Certifying the spin gap of tropone in the Pariser–Parr–Pople model

The molecule is C₇H₆O, with the SMILES O=C1C=CC=CC=C1. Its eight heavy atoms, numbered in that order, have one π orbital each, and the eight bonds are 1–2–…–8 and 2–8. The Hamiltonian is H = −t Σ hᵢⱼ + Σ εᵢnᵢ + U Σ nᵢ↑nᵢ↓ + Σ Vᵢⱼ(nᵢ − 1)(nⱼ − 1), where hᵢⱼ = Σσ (c†ᵢσ cⱼσ + h.c.) hops along a bond. Here t = 2.4 eV and U = 11.26 eV. The site energy εᵢ is −4 eV on oxygen 1, and 0 elsewhere. The geometry is idealized as flat, with bonds of 1.4 Å, regular rings and radial bonds from the rings. The last sum has each pair of atoms once. At r Å apart, Vᵢⱼ is Ohno's form U/√(1 + (Ur/14.4)²) rounded to 0.01 eV, which at the shortest distances gives 7.59 eV at 1.40 Å, 5.35 eV at 2.37 Å and 5.09 eV at 2.523 Å.

For eight π electrons in this finite lattice model, E(S) is the lowest energy with total spin S. Which spin lies lowest, and by how much?

Bounds are rounded outwards (lower ones down, upper ones up). Gaps and percentages come from the rounded numbers.

The Hückel levels are −5.805, −4.263, −2.993, −2.240, 1.068, 1.372, 4.325 and 4.537 eV, so eight free electrons close a shell below a gap of 3.308 eV. Atom by atom, the frontier orbitals are (0.49, −0.36, −0.41, −0.03, 0.39, 0.39, −0.03, −0.41) at −2.240 eV and (0, 0, 0.52, −0.23, −0.42, 0.42, 0.23, −0.52) at 1.068 eV. The table has the first four of the five possible spins.

S | multiplets | free electrons | E(S) ≤ (numerical eigenvector)
0 | 1,764 | −30.60 | −22.051
1 | 2,352 | −27.29 | −20.305
2 | 720 | −22.93 | −16.612
3 | 63 | −14.34 | −10.925

The trial states suggest Δ = E(1) − E(0) ≈ 1.746 eV, but a positive lower bound on Δ needs a lower bound on E(1) above −22.051 eV. We minimize ⟨H⟩ over moments for which ⟨A†B⟩ is a positive semidefinite matrix, and verify the dual solution in interval arithmetic. The sector enters as ⟨A†Z⟩ = 0 for Z = Σnᵢ − 8 and the total Sᶻ − S and S⁺, which annihilate a multiplet's top state. Moments are averaged over the symmetry (3↔8, 4↔7, 5↔6). Rung 0 draws A and B from 1, cᵢσ, nᵢ, nᵢ↑nᵢ↓, cᵢ↑cᵢ↓ and the spins Sᵢ, and each later rung adds a family, all together with adjoints, spin-rotated images and i ↔ j.

rung | added | moments | seconds | E(0) ≥ | E(1) ≥ | Δ ≥ | Δ ≤
0 | – | 119 and 214 | 0.2 | −27.912 | −26.240 | −4.189 | 7.607
1 | nᵢ↓cᵢ↑ on the 8 atoms | 164 and 304 | 0.2 | −24.974 | −23.250 | −1.199 | 4.669
2 | c†c and cc on all 28 pairs (the D, Q and G conditions) | 731 and 1804 | 21 | −22.278 | −20.483 | 1.568 | 1.973
3 | Sᶻᵢcⱼ↑ + S⁻ᵢcⱼ↓ on the 8 bonds | 833 and 2008 | 22 | −22.275 | −20.482 | 1.569 | 1.970
4 | nᵢcⱼ↑ on the 8 bonds | 1020 and 2391 | 27 | −22.262 | −20.475 | 1.576 | 1.957
5 | c†ⱼ↓cᵢ↑cᵢ↓ on the 8 bonds | 1283 and 2917 | 32 | −22.242 | −20.461 | 1.590 | 1.937
6 | Sᶻᵢcₖ↑ + S⁻ᵢcₖ↓ on the 9 pairs i, k two bonds apart | 1661 and 3724 | 50 | −22.224 | −20.450 | 1.601 | 1.919

Rung 2 is the first to prove Δ > 0, and the last bracket is 18% as wide as the expected gap. For the other spins, rung 1 without the condition on S⁺ gives E(S) ≥ −19.185 eV for all S ≥ 2. So the ground state is a singlet, and these bounds put every other spin at least 1.601 eV higher. Here the sectors are small enough for verified Cholesky factorizations of H − E. With the numerical eigenvectors they give −22.0515 ≤ E(0) ≤ −22.0514 eV and −20.3057 ≤ E(1) ≤ −20.3056 eV, so 1.7457 ≤ Δ ≤ 1.7459 eV. The differences of each rung's two lower bounds, 1.724, 1.795, 1.793, 1.787, 1.781 and 1.774 eV from rung 1 on, are only estimates. At rung 3, a rotation-invariant mixture with only ⟨S²⟩ ≥ 2 has 833 moments and gives E(1) ≥ −20.921 eV, a loss of 0.439 eV. Keeping Sᶻ = 1 but dropping the condition on S⁺ gives −20.487 eV, a loss of 0.005 eV.

Some uncertified moments at rung 6, beside the symmetry-averaged trial states', are:

moment | S = 0, optimum | S = 0, trial | S = 1, optimum | S = 1, trial
⟨Sᶻ₁⟩ | 0.000 | 0.000 | 0.243 | 0.236
⟨Sᶻ₂⟩ | 0.000 | 0.000 | −0.043 | −0.049
⟨Sᶻ₃⟩ | 0.000 | 0.000 | 0.258 | 0.273
⟨Sᶻ₄⟩ | 0.000 | 0.000 | −0.009 | −0.021
⟨Sᶻ₅⟩ | 0.000 | 0.000 | 0.150 | 0.154
⟨h₁₂⟩ | 1.385 | 1.406 | 1.290 | 1.326
⟨h₂₃⟩ | 0.841 | 0.822 | 0.877 | 0.864
⟨h₃₄⟩ | 1.464 | 1.498 | 0.997 | 0.988
⟨h₄₅⟩ | 1.014 | 0.999 | 1.404 | 1.448
⟨h₅₆⟩ | 1.421 | 1.449 | 0.737 | 0.691
electrons per orbital at −2.993 | 1.929 | 1.938 | 1.897 | 1.906
electrons per orbital at −2.240 | 1.759 | 1.760 | 1.099 | 1.081
electrons per orbital at 1.068 | 0.113 | 0.100 | 0.943 | 0.977
electrons per orbital at 1.372 | 0.216 | 0.214 | 0.141 | 0.106